5 to 30 fermions held together by a power-law potential

N identical fermions move in the three-dimensional continuum at zero total momentum, with H = Σpᵢ²/2m + Σv(rᵢⱼ) over all pairs and v(r) = r³. Units are ħ = m = 1. They have three spin states. Bound the bottom E of the spectrum when these hold 2 + 2 + 1, 5 + 5 + 3, 9 + 6 + 5 or 12 + 9 + 9 particles.

Bounds are rounded outwards (lower ones down, upper ones up), with each boson energy in the summary rounded up. Gaps come from the printed numbers.

Pairs. At zero total momentum H is the sum over pairs of ap² + v with a = 2/N (Hall–Post), so an even pair is above that operator's lowest even level, and an odd pair above its lowest odd one. Even pairs outnumber odd ones by at most Σ(column − row) over the Young diagram whose columns are the spin populations.
Stars. H is also half the sum, over each choice of a central particle, of the others moving independently around it in ap² + v with a = 1/(N − 1) (Lévy-Leblond). They must fill its levels by Pauli's rule. Let Fₙ be the sum of the lowest n states; labels such as 1p count the levels within a partial wave. A spin state with n particles then contributes [(N − n)Fₙ + nFₙ₋₁]/2.
Upper bounds come from determinants of oscillator orbitals, the lowest being exp(−r²/2s), filled in the order x, y, z, xx, xy, xz, yy, …. With Q quanta, their internal kinetic energy is (Q + (3/2)(N − 1))/2s, and their potential energy is a sum of Talmi integrals Iₖ, the means of v in the densities r²ᵏ exp(−r²/2s). As v is convex in r², any tangent α + λr² lies below it, and that solvable problem bounds E from the same side (envelope theory).

N = 2 + 2 + 1. At a = 2/5 the even and odd levels are at least 1.991 and 3.573. The diagram gives 2, so at least 4 of the 10 pairs are odd, and E ≥ 6 × 1.991 + 4 × 3.573 ≥ 26.23. At a = 1/4 the lowest states are at or above 1.501 (1s) and 2.695 (1p ×3), so E ≥ 3 F₂ + 4 F₁ = 3 × 4.196 + 4 × 1.501 ≥ 18.59. The determinant has Q = 2 and ⟨H⟩ = 4/s + (23/4)I₀ + (7/2)I₁ + (3/4)I₂. At s = 0.238, I₀, I₁, … ≈ 0.7411, 1.482, 2.372, so ⟨H⟩ ≈ 16.81 + 11.23 and E ≤ 28.04. The tangent at r = 1.01 has α ≈ −0.5152 and λ ≈ 1.515, so E ≥ 10α + 8√(10λ) ≥ 25.98.

N = 5 + 5 + 3. At a = 2/13 the even and odd levels are at least 1.122 and 2.014. The diagram gives −12, so at least 45 of the 78 pairs are odd, and E ≥ 33 × 1.122 + 45 × 2.014 ≥ 127.6. At a = 1/12 the lowest states are at or above 0.776 (1s), 1.394 (1p ×3) and 2.059 (1d ×5), so E ≥ 8 F₅ + 5 F₄ + 5 F₃ + 1.5 F₂ = 8 × 7.017 + 5 × 4.958 + 5 × 3.564 + 1.5 × 2.170 ≥ 102.0. The determinant has Q = 12 and ⟨H⟩ = 15/s + (1585/64)I₀ + (625/16)I₁ + (167/32)I₂ + (117/16)I₃ + (105/64)I₄. At s = 0.156, I₀, I₁, … ≈ 0.3933, 0.7866, 1.259, 1.798, 2.397, so ⟨H⟩ ≈ 96.2 + 64.1 and E ≤ 160.3. The tangent at r = 0.914 has α ≈ −0.3818 and λ ≈ 1.371, so E ≥ 78α + 30√(26λ) ≥ 149.3.

N = 9 + 6 + 5. At a = 1/10 the even and odd levels are at least 0.866 and 1.555. The diagram gives −45, so on average at least 117.5 of the 190 pairs are odd, and E ≥ 72.5 × 0.866 + 117.5 × 1.555 ≥ 245.4. At a = 1/19 the lowest states are at or above 0.589 (1s), 1.058 (1p ×3) and 1.563 (1d ×5), so E ≥ 5.5 F₉ + 4.5 F₈ + 7 F₆ + 10.5 F₅ + 2.5 F₄ = 5.5 × 11.578 + 4.5 × 10.015 + 7 × 6.889 + 10.5 × 5.326 + 2.5 × 3.763 ≥ 222.3. The determinant has Q = 25 and ⟨H⟩ = 26.75/s + (2983/64)I₀ + (1489/16)I₁ + (117/32)I₂ + (593/16)I₃ + (615/64)I₄. At s = 0.128, I₀, I₁, … ≈ 0.2923, 0.5846, 0.9354, 1.336, 1.782, so ⟨H⟩ ≈ 209.0 + 138.1 and E ≤ 347.1. The tangent at r = 0.88 has α ≈ −0.3407 and λ ≈ 1.320, so E ≥ 190α + 53.5√(40λ) ≥ 324.0.

N = 12 + 9 + 9. At a = 1/15 the even and odd levels are at least 0.679 and 1.219. The diagram gives −111, so at least 273 of the 435 pairs are odd, and E ≥ 162 × 0.679 + 273 × 1.219 ≥ 442.7. At a = 1/29 the lowest states are at or above 0.457 (1s), 0.821 (1p ×3), 1.213 (1d ×5), 1.262 (2s) and 1.627 (1f ×7), so E ≥ 9 F₁₂ + 6 F₁₁ + 21 F₉ + 9 F₈ = 9 × 13.501 + 6 × 11.874 + 21 × 8.985 + 9 × 7.772 ≥ 451.3. The determinant has Q = 47 and ⟨H⟩ = 45.25/s + (355/4)I₀ + (12855/64)I₁ − (283/16)I₂ + (4477/32)I₃ − (63/16)I₄ + (1735/64)I₅. At s = 0.107, I₀, I₁, … ≈ 0.22341, 0.44682, 0.71492, 1.0213, 1.3617, 1.7331, so ⟨H⟩ ≈ 422.90 + 281.44 and E ≤ 704.4. The tangent at r = 0.846 has α ≈ −0.30275 and λ ≈ 1.2690, so E ≥ 435α + 90.5√(60λ) ≥ 657.9.

Summary. The first bound puts every pair in the even level. The gap is between the best lower bound and the upper one, relative to the trial state's kinetic energy.
N | no Pauli rule | parity | stars | envelope | upper bound | gap
2 + 2 + 1 | 19.91 | 26.23 | 18.59 | 25.98 | 28.04 | 11% (parity)
5 + 5 + 3 | 87.5 | 127.6 | 102.0 | 149.3 | 160.3 | 11% (envelope)
9 + 6 + 5 | 164.5 | 245.4 | 222.3 | 324.0 | 347.1 | 11% (envelope)
12 + 9 + 9 | 295.3 | 442.7 | 451.3 | 657.9 | 704.4 | 11% (envelope)
Subtracting the energy of a Gaussian state of as many bosons proves that antisymmetry costs at least 26.23 − 19.98 = 6.25 for N = 5, 149.3 − 87.9 = 61.4 for N = 13, 324.0 − 165.3 = 158.7 for N = 20 and 657.9 − 296.6 = 361.3 for N = 30.